The hyperfine ground state of an organic radical with 13 nuclei

A spin 1/2, S₁, has H = Σ A S₁·I (model values, MHz) with 1 × ¹³C (I = 1/2, A = 10), 6 × ¹H (I = 1/2, A = 6), 2 × ¹³C (I = 1/2, A = 3), 2 × ¹⁹F (I = 1/2, A = −5) and 2 × ¹⁹F (I = 1/2, A = −15). Bound the lowest energy E₀.

Bounds are rounded outwards (lower ones down, upper ones up), term by term in the sums for δ. Errors come from the printed bounds.

E₀ is at least the sum of the minima of H's parts, and for spins a ≤ b a dot product lies between −a(b+1) and ab. Nucleus by nucleus, E₀ ≥ −10×(1/2)×(1/2 + 1) − 6×6×(1/2)×(1/2 + 1) − 2×3×(1/2)×(1/2 + 1) − 2×5×(1/2)×(1/2) − 2×15×(1/2)×(1/2) = −49.

Call the groups' total spins S₂ to S₆. A star of bonds has no sign problem, so by Perron–Frobenius the ground state has each at its largest size, K = 1/2 for S₂, 6×1/2 = 3 for S₃, 2×1/2 = 1 for S₄, 2×1/2 = 1 for S₅ and 2×1/2 = 1 for S₆. Lieb–Mattis gives its total spin, S = |1/2 + 3 + 1 − 1 − 1 − 1/2| = 2. The collinear state gives E₀ ≤ −(1/2)×(10×1/2 + 6×3 + 3×1 + 5×1 + 15×1) = −23, and group by group E₀ ≥ −10×(1/2)×(1/2 + 1) − 6×(1/2)×(3 + 1) − 3×(1/2)×(1 + 1) − 5×(1/2)×1 − 15×(1/2)×1 = −32.5.

Slice the couplings into nested layers, each with one coupling to a sum of spins S(…):
  4 S₁·S₂ ≥ −4×(1/2)×(1/2 + 1) = −3
  3 S₁·S(2,3) ≥ −3×(1/2)×(7/2 + 1) = −6.75
  3 S₁·S(2,3,4) ≥ −3×(1/2)×(9/2 + 1) = −8.25
  −5 S₁·S₅ ≥ −5×(1/2)×1 = −2.5
  −15 S₁·S₆ ≥ −15×(1/2)×1 = −7.5
So E₀ ≥ −28.

The negative couplings give at least −10, and the positive ones can be treated better. For spin 1/2 and A > 0 the ground state has every group up and the central spin down, mixed with single flip-flops. Its energy is −ΣAK/2 − δ, where the secular equation reads δ = Σ A²K/(2ΣAK + 2δ − A). Here 2ΣAK = 52 and A²K = 10²×1/2 = 50, 6²×3 = 108, 3²×1 = 9. The right side falls with δ, so upper and lower bounds alternate, starting from half the largest A:
  δ ≤ 5 gives δ ≥ 50/52 + 108/56 + 9/59 ≥ 0.961 + 1.928 + 0.152 = 3.041
  δ ≥ 3.041 gives δ ≤ 50/48.082 + 108/52.082 + 9/55.082 ≤ 1.04 + 2.074 + 0.164 = 3.278
  δ ≤ 3.278 gives δ ≥ 50/48.556 + 108/52.556 + 9/55.556 ≥ 1.0297 + 2.0549 + 0.1619 = 3.2465
  δ ≥ 3.2465 gives δ ≤ 50/48.493 + 108/52.493 + 9/55.493 ≤ 1.0311 + 2.0575 + 0.1622 = 3.2508
So E₀ ≥ −10 − (52/4 + 3.2508) = −26.2508.

From above, couple spins of sizes a and b to c (a ⊗ b → c), step by step. In a coupled state Sᵢ acts as gᵢS(X) (projection theorem), with g = 1 at first. Joining X to Y adds the energy G times the product S(X)·S(Y), where G = Σ A gᵢgⱼ over the bonds between them:
  Align S(1,5,6) to 5/2: g = 1/5 for spin 1/2 and 2/5 for spin 1, inner bonds −5×0.5 − 15×0.5 = −10.
  Align S(2,3,4) to 9/2: g = 1/9 for spin 1/2, 2/9 for spin 1 and 2/3 for spin 3.
  S(1,5,6) with S(2,3,4), 5/2 ⊗ 9/2 → 2: product (6 − 8.75 − 24.75)/2 = −13.75, G = 10×(1/9)×(1/5) + 6×(1/5)×(2/3) + 3×(1/5)×(2/9) = 52/45, energy −143/9.
So E₀ ≤ −10 − 143/9 = −233/9, with S = 2.

Diagonalizing 89 states certifies −26.144 ≤ E₀ ≤ −26.143 MHz. Measured from the upper end, and relative to the 3.143 that it gains below the collinear state, the errors are 727% for nuclei, 202% for groups, 59% for layers, 3.4% for δ and 8.1% for the coupled state. At total Sᶻ = 2, ⟨Sᶻ⟩ ≈ −0.322 for S₁, 0.361 for S₂, 2.385 for S₃, 0.890 for S₄, −0.660 for S₅ and −0.654 for S₆.